The π–π dispersion coefficient between 4-pyrone and cyclopentadienethione

4-Pyrone, C₅H₄O₂, is the planar ring O–CH–CH–C(O)–CH–CH, numbered 1 to 6 in that order, with O7 on C4. The ring atoms lie on a circle in the yz plane, with z pointing from its centre to O1 and numbers increasing from +z towards +y, and outside bonds are radial. Its bonds, and their symmetric copies, are O1–C2 = 1.34, C2–C3 = 1.36, C3–C4 = 1.47, C4–O7 = 1.23 and C–H = 1.09 Å. It is described by 8 π electrons (42 more are frozen) in 7 orbitals: π₁² π₂² π₃² π₄² of Hartree–Fock (RHF) in cc-pVDZ, and the 3 virtual π combinations closest to the STO-3G space.

Cyclopentadienethione, C₅H₄S, is the planar ring C(S)–CH–CH–CH–CH, numbered 1 to 5 in that order, with S6 on C1. The ring atoms lie on a circle in the yz plane, with z pointing from its centre to C1 and numbers increasing from +z towards +y, and outside bonds are radial. Its bonds, and their symmetric copies, are C1–C2 = 1.48, C2–C3 = 1.36, C3–C4 = 1.48, C1–S6 = 1.63 and C–H = 1.09 Å. It is described by 6 π electrons (44 more are frozen) in 6 orbitals: π₁² π₂² π₃² of Hartree–Fock (RHF) in cc-pVDZ, and the 3 virtual π combinations closest to the STO-3G space.

Each is in the lowest totally symmetric singlet state of its Coulomb Hamiltonian, whose rounded integrals define a finite-basis problem. Let s and ω be the squared transition dipoles along an axis i and the excitation energies of 4-pyrone, s′ and ω′ those of cyclopentadienethione along j, and X_ij = Σss′/(ω + ω′). Bound the dispersion energy −C₆/R⁶ in atomic units from moments of the two spectra. Bounds are rounded outwards. Widths are taken from the printed bounds; other table entries, intermediate steps and diagnostics use unrounded values.

As exceptions, the intervals for C₆, the geometric mean and Tang's rule come from other printed intervals. So does any percentage after “at least”, which is rounded down.

In each energy, 1/(ω + ω′) has derivatives of alternating sign. So Gauss's rule from k Lanczos steps (a₁ is the mean ω, b₁ its spread) bounds X from below, and Radau's, with one more line at the gap Δ, from above. The ground states and gaps come from untimed diagonalizations, and are then verified. Each row gives a spectrum's main excitation, its moments, and both rules as strengths at energies (π orbitals give no dipole along x):
spectrum | largest part | Δ | Σs | a₁ | b₁ | Radau, k = 1 | a₂ | Gauss, k = 2
4-pyrone, z | 59% π₄ → π₅ | 0.315 | 6.991 | 0.4051 | 0.0962 | 3.723 at 0.3150, 3.269 at 0.5078 | 0.6167 | 6.082 at 0.3679, 0.909 at 0.6539
4-pyrone, y | 33% π₃ → π₅ | 0.329 | 2.019 | 0.4735 | 0.0988 | 0.643 at 0.3290, 1.375 at 0.5411 | 0.7147 | 1.790 at 0.4382, 0.229 at 0.7501
cyclopentadienethione, z | 68% π₂ → π₄ | 0.285 | 7.320 | 0.3816 | 0.106 | 3.991 at 0.2850, 3.329 at 0.4975 | 0.5683 | 6.081 at 0.3339, 1.239 at 0.6161
cyclopentadienethione, y | 72% π₃ → π₅ | 0.182 | 1.641 | 0.4934 | 0.0751 | 0.090 at 0.1820, 1.551 at 0.5116 | 0.6738 | 1.451 at 0.4663, 0.190 at 0.7010

The gaps alone give X_zz ≤ 6.991×7.320/(0.315 + 0.285) ≈ 85.3, and the means give X_zz ≥ 6.991×7.320/(0.4051 + 0.3816) ≈ 65.0. The two-line Radau spectra give X_zz ≤ 3.723×3.991/0.6000 + 3.723×3.329/0.8125 + 3.269×3.991/0.7928 + 3.269×3.329/1.0053 ≈ 67.3, and the Gauss ones X_zz ≥ 6.082×6.081/0.7018 + 6.082×1.239/0.9840 + 0.909×6.081/0.9878 + 0.909×1.239/1.2700 ≈ 66.8. Averaged over orientations, C₆ = ⅔(X_zz + X_zy + X_yz + X_yy).
k | Lanczos ms | X_zz | X_zy | X_yz | X_yy | C₆ | width/middle
1 | 0.9 | [65.0, 67.3] | [12.77, 13.07] | [17.27, 17.83] | [3.426, 3.499] | [65.6, 67.8] | 3.3%
2 | 1 | [66.84, 66.98] | [12.969, 12.991] | [17.690, 17.729] | [3.4736, 3.4794] | [67.31, 67.46] | 0.22%
3 | 2 | [66.9365, 66.9464] | [12.9836, 12.9861] | [17.7164, 17.7197] | [3.47748, 3.47806] | [67.409, 67.421] | 0.018%

From k = 2, taking only 4-pyrone to k = 3 closes 51% of the unrounded width, and taking only cyclopentadienethione there closes 40%.

At a fixed orientation, the pair of axes along the separation (listed first) counts four times and each transverse pair once. For example:
axes of 4-pyrone | parallel axes of cyclopentadienethione | C₆ | k = 3
x, y, z | x, y, z | X_yy + X_zz | [70.413, 70.425]
x, y, z | x, z, y | X_yz + X_zy | [30.7000, 30.7058]
x, y, z | z, x, y | X_zy | [12.9836, 12.9861]
x, y, z | y, x, z | X_zz | [66.9365, 66.9464]
z, x, y | x, y, z | X_yz | [17.7164, 17.7197]
z, x, y | x, z, y | X_yy | [3.47748, 3.47806]
z, x, y | z, x, y | X_yy + 4X_zz | [271.223, 271.264]

With up to 14 steps, the like pairs' coefficients are C in [66.022, 66.023] (4-pyrone) and C′ in [68.907, 68.908] (cyclopentadienethione). Their geometric mean, [67.449, 67.451], is an upper bound by Cauchy–Schwarz, and is at least 0.041% too high. With the mean polarizabilities α in [14.973, 14.974] and α′ in [15.838, 15.839], Tang's rule 2CC′/(Cα′/α + C′α/α′) gives [67.408, 67.410], which overlaps the enclosure.